Local-energy lower bounds in the ¹Pᵉ sector of charges −1, −1, +3 with masses 1, 1, 8

Particles 1, 2 and 3 have charges −1, −1, +3 and masses 1, 1, 8, and move in continuous space. The first two are identical, with spin ½. With ħ = 1,
H = p₁²/2 + p₂²/2 + p₃²/16 − 3/r₁ − 3/r₂ + 1/r₁₂,
where r₁ and r₂ are measured from particle 3 and p₃ = −p₁ − p₂.
The ¹Pᵉ sector has L = 1, even parity and symmetry in the positions of 1 and 2. It has no s orbitals, so its continuum starts at E∞ = −1, the 2p energy of the pair (1, 3), whose reduced mass is 8/9. Bound the bottom E₁ of its spectrum from below without knowing any higher level, with gaps relative to the binding energy B = E∞ − E₁.

Bounds and the final range are rounded outwards (lower ends down, upper ends up). Gaps come from the printed numbers.

Barta's inequality. Every function of the sector with L_z = 1 is A times a function of r₁, r₂, r₁₂, with wⱼ = xⱼ + iyⱼ and A = w₁z₂ − z₁w₂. Exchange symmetry forces a node on r₁ = r₂. Take φ = N exp(−S) with N = A(r₂² − r₁²), which needn't be normalizable. Writing ψ = φf gives ⟨H⟩ = ∫ |φ|² Σᵢ|∇ᵢf|²/(2mᵢ) + ⟨Hφ/φ⟩, so E₁ is at least the infimum of the local energy Hφ/φ = V + Σᵢ(ΔᵢS − |∇ᵢS|² + 2∇ᵢS·∇ᵢN/N)/(2mᵢ), as the kinetic energy annihilates N. The poles of the potential V cancel if S's slope in each distance is exactly that pair's reduced mass times its attraction, divided by 1 plus the order of N's zero where that pair meets, here (8/9) × 3/2 and −0.5 × 1/3. That gives S₀ = (4/3)r₁ + (4/3)r₂ − (1/6)r₁₂ and, with θᵢ the angle at particle i,
Hφ/φ = −73/36 + (2/9) cos θ₁ + (2/9) cos θ₂ − (2/9) cos θ₃ + (3 + (1/3) cos θ₃)/(r₁ + r₂),
whose last term is positive and vanishes far out. The rest is least on a straight line, since a stationary triangle would need all three cosines' coefficients to share a strict sign. With particle 1, 2 or 3 in the middle it is −2.25, −2.25 or −49/36, so E₁ ≥ −2.25. Dropping the repulsion and p₃² gives −1.625, which is better. From above, 142 Hylleraas terms give E₁ ≤ −1.245167, which sets the scale B ≈ 0.2452.

Cubic corrections. Take S = S₀ + P/(ℓ² + r₁² + r₂²) with ℓ = 10, where the cubic P leaves those slopes unchanged wherever two particles meet. Hφ/φ is concave in P, so the best P solves a convex problem. Its terms were dropped one at a time, always the one least missed on a sample of triangles. The table admits them in the reverse order, and gives the best bound so far:
term added | E₁ ≥ | gap/B
(r₁³ + r₂³) | −1.805 | 2.3
(r₁ + r₂)(r₁r₂ − r₁₂²) | −1.592 | 1.4
r₁₂² | −1.469 | 0.91
r₁₂³ | −1.38 | 0.55
[r₁r₂(r₁ + r₂ − r₁₂) + r₁₂(r₁² + r₂²)/2] | −1.369 | 0.51
(r₁² + r₂²) | −1.356 | 0.45
With all the terms, ℓ = 2 gives −1.461, ℓ = 5 gives −1.401 and ℓ = 30 gives −1.417.

Certificates. Clearing denominators turns Hφ/φ − E into a polynomial of degree 12, and its Bernstein coefficients are checked to be nonnegative on boxes of size and shape that cover all triangles, however large. With P's coefficients rounded, which can cost a little,
P = −0.87(r₁³ + r₂³) proves E₁ ≥ −1.805;
P = −0.55(r₁³ + r₂³) − 0.12(r₁ + r₂)(r₁r₂ − r₁₂²) proves E₁ ≥ −1.596;
P = 1.3r₁₂² − 0.89(r₁³ + r₂³) − 0.23r₁₂³ − 0.34(r₁ + r₂)(r₁r₂ − r₁₂²) + 0.17[r₁r₂(r₁ + r₂ − r₁₂) + r₁₂(r₁² + r₂²)/2] proves E₁ ≥ −1.371. On a few triangles, the local energy of S₀ compares as follows with that for the last P, whose three parts use the unrounded slopes:
r₁, r₂, r₁₂ | Hφ/φ for S₀ | S's three slopes | V | terms linear in S | quadratic term | Hφ/φ
3, 6, 3 | −1.88 | 1.15, 0.768, −0.0238 | −1.17 | 1.17 | −1.20 | −1.20
3, 6, 9 | −1.06 | 1.26, 0.869, −0.00560 | −1.39 | 1.24 | −1.16 | −1.31
3, 15, 18 | −1.21 | 1.42, 0.430, 3.99e-4 | −1.14 | 1.12 | −1.17 | −1.19
6, 9, 12 | −1.43 | 1.05, 0.648, 0.0868 | −0.7500 | 0.4736 | −0.9585 | −1.2349
6, 30, 30 | −1.73 | 1.41, 0.362, 0.0653 | −0.567 | 0.568 | −1.236 | −1.235
12, 15, 3 | −2.13 | 0.881, 0.599, −0.0442 | −0.117 | 0.134 | −0.719 | −0.702

What holds the cubic bound down at ℓ = 10. The dual optimum (uncertified) is a distribution over the triangles where Hφ/φ is least, here with r₁ ≤ r₂. Each row merges nearby triangles and shows the heaviest:
weight | r₁, r₂, r₁₂
45% | 4.03, 4.08, 7.54
36% | 0.77, 4.42, 3.65 (flat)
11% | infinitely large, as 0.23 : 0.93 : 1.00
8% | infinitely large, as ≈ 0 : 1.00 : 1.00 (flat)
< 1% | all others

Higher degrees. Take S = S₀ + P/(ℓ² + r₁² + r₂²)ⁿ, with P of degree 2n + 1 and ℓ from a coarse scan:
n | coefficients | ℓ | E₁ ≥ | gap/B | seconds
1 | 6 | 10 | −1.356 | 0.45 | 0.4
2 | 23 | 10 | −1.25223 | 0.029 | 2
3 | 55 | 10 | −1.24588 | 0.0029 | 10
4 | 106 | 7 | −1.245278 | 4.5e-4 | 40
So −1.245278 ≤ E₁ ≤ −1.245167. The binding energy lies between 0.245167 and 0.245278.